A one-dimensional mixture of five Bose gases with contact repulsion

Spinless particles fill an infinite line, with ħ = 1, total density 1 and pair potentials λc δ(x − x′). We bound the ground-state energy per particle, E, at λ = 0.05, 0.1, 1 and 5.

Species | Density | Mass | c with A | c with B | c with C | c with D | c with E
A (boson) | 0.2 | 1 | 2 | 1 | 2 | 2 | 1
B (boson) | 0.5 | 1 | 1 | 4 | 2 | 2 | 3
C (boson) | 0.1 | 1 | 2 | 2 | 3 | 2 | 0
D (boson) | 0.1 | 1 | 2 | 2 | 2 | 4 | 3
E (boson) | 0.1 | 1 | 1 | 3 | 0 | 3 | 6

Bounds on E and e(γ) are rounded outwards (lower ones down, upper ones up). Gaps come from the printed numbers.

A Lieb–Liniger gas of density n, inverse mass μ and coupling g has the energy density μn³e(γ)/2, with γ = g/(μn). Here e rises from γ at weak coupling to π²/3, and is enclosed from its integral equation, at the unrounded γ. The lowest state of any symmetry is bosonic, so this is a lower bound for any set of species that share μ and g. Split H into such pieces, where the μ's of those that hold a species add to at most its 1/mass, and the g's of those that hold a pair to at most its λc. The pieces' energies add to a lower bound.

λ | Piece | n | μ | g | γ | e(γ) ≥ | Energy
0.05 | ABCD | 0.9 | 0.31 | 0.05 | 0.179 | 0.1490 | 0.01684
0.05 | ACD | 0.4 | 0.34 | 0.05 | 0.368 | 0.2817 | 0.00306
0.05 | BDE | 0.7 | 0.22 | 0.05 | 0.325 | 0.2529 | 0.00954
0.05 | BC | 0.6 | 0.13 | 0.026 | 0.333 | 0.2588 | 0.00363
0.05 | BE | 0.6 | 0.339 | 0.074 | 0.364 | 0.2791 | 0.01022
0.05 | DE | 0.2 | 0.123 | 0.05 | 2.03 | 1.061 | 0.00052
0.05 | C | 0.1 | 0.22 | 0.024 | 1.09 | 0.6828 | 0.00008
0.05 | E | 0.1 | 0.318 | 0.126 | 3.96 | 1.576 | 0.00025
So E ≥ 0.0441. Unused coupling: AE 0.05, BC 0.024, BE 0.026, DE 0.05.
0.1 | ABCD | 0.9 | 0.31 | 0.1 | 0.358 | 0.2756 | 0.03114
0.1 | ACD | 0.4 | 0.35 | 0.1 | 0.714 | 0.4906 | 0.00549
0.1 | BDE | 0.7 | 0.23 | 0.1 | 0.621 | 0.4380 | 0.01728
0.1 | BC | 0.6 | 0.099 | 0.043 | 0.724 | 0.4959 | 0.00530
0.1 | BE | 0.6 | 0.361 | 0.157 | 0.725 | 0.4964 | 0.01935
0.1 | DE | 0.2 | 0.108 | 0.1 | 4.63 | 1.705 | 0.00074
0.1 | C | 0.1 | 0.241 | 0.057 | 2.37 | 1.170 | 0.00014
0.1 | E | 0.1 | 0.301 | 0.243 | 8.07 | 2.153 | 0.00032
So E ≥ 0.0797. Unused coupling: AE 0.1, BC 0.057, BE 0.043, DE 0.1.
1 | ABDE | 0.9 | 0.39 | 1 | 2.85 | 1.311 | 0.1864
1 | ACD | 0.4 | 0.36 | 0.79 | 5.49 | 1.845 | 0.0213
1 | BCD | 0.7 | 0.247 | 1 | 5.78 | 1.888 | 0.0800
1 | AC | 0.3 | 0.247 | 0.21 | 2.83 | 1.307 | 0.0044
1 | BC | 0.6 | 0.095 | 0.52 | 9.12 | 2.244 | 0.0230
1 | BE | 0.6 | 0.268 | 1.48 | 9.20 | 2.251 | 0.0652
1 | C | 0.1 | 0.051 | 0.48 | 94.1 | 3.154 | 0.0001
1 | D | 0.1 | 0.003 | 1.21 | 4030 | 3.286 | 5×10⁻⁶
1 | E | 0.1 | 0.342 | 3.52 | 103 | 3.165 | 0.0005
So E ≥ 0.380. Unused coupling: AC 1, AD 0.21, BC 0.48, BE 0.52, CD 0.21, DE 2.
5 | ABCD | 0.9 | 0.71 | 4.76 | 7.45 | 2.091 | 0.5411
5 | ABDE | 0.9 | 0.036 | 0.24 | 7.41 | 2.086 | 0.0274
5 | BCD | 0.7 | 0.073 | 1.5 | 29.4 | 2.885 | 0.0361
5 | BDE | 0.7 | 0.181 | 3.49 | 27.5 | 2.861 | 0.0888
5 | AC | 0.3 | 0.013 | 0.24 | 61.5 | 3.086 | 0.0005
5 | AE | 0.3 | 0.241 | 4.76 | 65.8 | 3.098 | 0.0101
5 | C | 0.1 | 0.204 | 8.5 | 417 | 3.258 | 0.0003
5 | E | 0.1 | 0.542 | 21.51 | 397 | 3.256 | 0.0009
So E ≥ 0.705. Unused coupling: AC 5, AD 5, BB 10.01, BC 3.74, BD 0.01, BE 11.27, CD 3.74, DD 10.01, DE 11.27.

From above, a group of species shares one Lieb–Liniger wavefunction, with μ averaged over its particles and g over its pairs. Groups that overlap are independent, and add the mean field λc n n′ for each two of their species. Separate domains divide the line; n is then the density inside one, and its energy is weighted by its share.

λ | Group | Domain (share) | n | μ | g | γ | e(γ) ≤ | Energy
0.05 | AD | 1 (0.81) | 10/27 | 1 | 1/9 | 0.300 | 0.2361 | 0.00486
0.05 | B | 1 (0.81) | 50/81 | 1 | 0.2 | 0.324 | 0.2525 | 0.02405
0.05 | C | 2 (0.19) | 10/19 | 1 | 0.15 | 0.285 | 0.2257 | 0.00313
0.05 | E | 2 (0.19) | 10/19 | 1 | 0.3 | 0.570 | 0.4082 | 0.00565
Mean field adds 0.01235, so E ≤ 0.0501.
0.1 | AD | 1 (0.81) | 10/27 | 1 | 2/9 | 0.600 | 0.4259 | 0.00876
0.1 | B | 1 (0.81) | 50/81 | 1 | 0.4 | 0.648 | 0.4535 | 0.04320
0.1 | C | 2 (0.19) | 10/19 | 1 | 0.3 | 0.570 | 0.4082 | 0.00565
0.1 | E | 2 (0.19) | 10/19 | 1 | 0.6 | 1.14 | 0.7059 | 0.00978
Mean field adds 0.02469, so E ≤ 0.0921.
1 | A | 1 (0.72) | 5/18 | 1 | 2 | 7.20 | 2.065 | 0.0159
1 | B | 1 (0.72) | 25/36 | 1 | 4 | 5.76 | 1.886 | 0.2274
1 | C | 2 (0.16) | 0.625 | 1 | 3 | 4.80 | 1.736 | 0.0339
1 | E | 2 (0.16) | 0.625 | 1 | 6 | 9.60 | 2.282 | 0.0446
1 | D | 3 (0.12) | 5/6 | 1 | 4 | 4.80 | 1.736 | 0.0603
Mean field adds 0.1389, so E ≤ 0.521.
5 | ABD | 1 (0.86) | 40/43 | 1 | 12.5 | 13.4 | 2.507 | 0.8678
5 | C | 2 (0.14) | 5/7 | 1 | 15 | 21.0 | 2.748 | 0.0701
5 | E | 2 (0.14) | 5/7 | 1 | 30 | 42.0 | 2.999 | 0.0765
So E ≤ 1.015.

Method | λ = 0.05 | λ = 0.1 | λ = 1 | λ = 5
E ≥, pieces of one species (0.04 s per λ) | 0.0220 | 0.0385 | 0.147 | 0.203
E ≥, pieces of up to two species (0.2 s) | 0.0348 | 0.0621 | 0.269 | 0.414
E ≥, pieces of up to three species (0.3 s) | 0.0432 | 0.0779 | 0.362 | 0.606
E ≥, pieces of up to four species (0.3 s) | 0.0441 | 0.0797 | 0.380 | 0.705
E ≥, pieces of up to five species (0.3 s) | 0.0441 | 0.0797 | 0.380 | 0.705
E ≤, all independent | 0.0521 | 0.0986 | 0.748 | 3.204
E ≤, one group | 0.0519 | 0.0973 | 0.593 | 1.219
E ≤, all apart | 0.0746 | 0.1374 | 0.734 | 1.319
E ≤, best grouping | 0.0501 | 0.0921 | 0.521 | 1.015
best gap/upper bound | 12% | 13% | 27% | 31%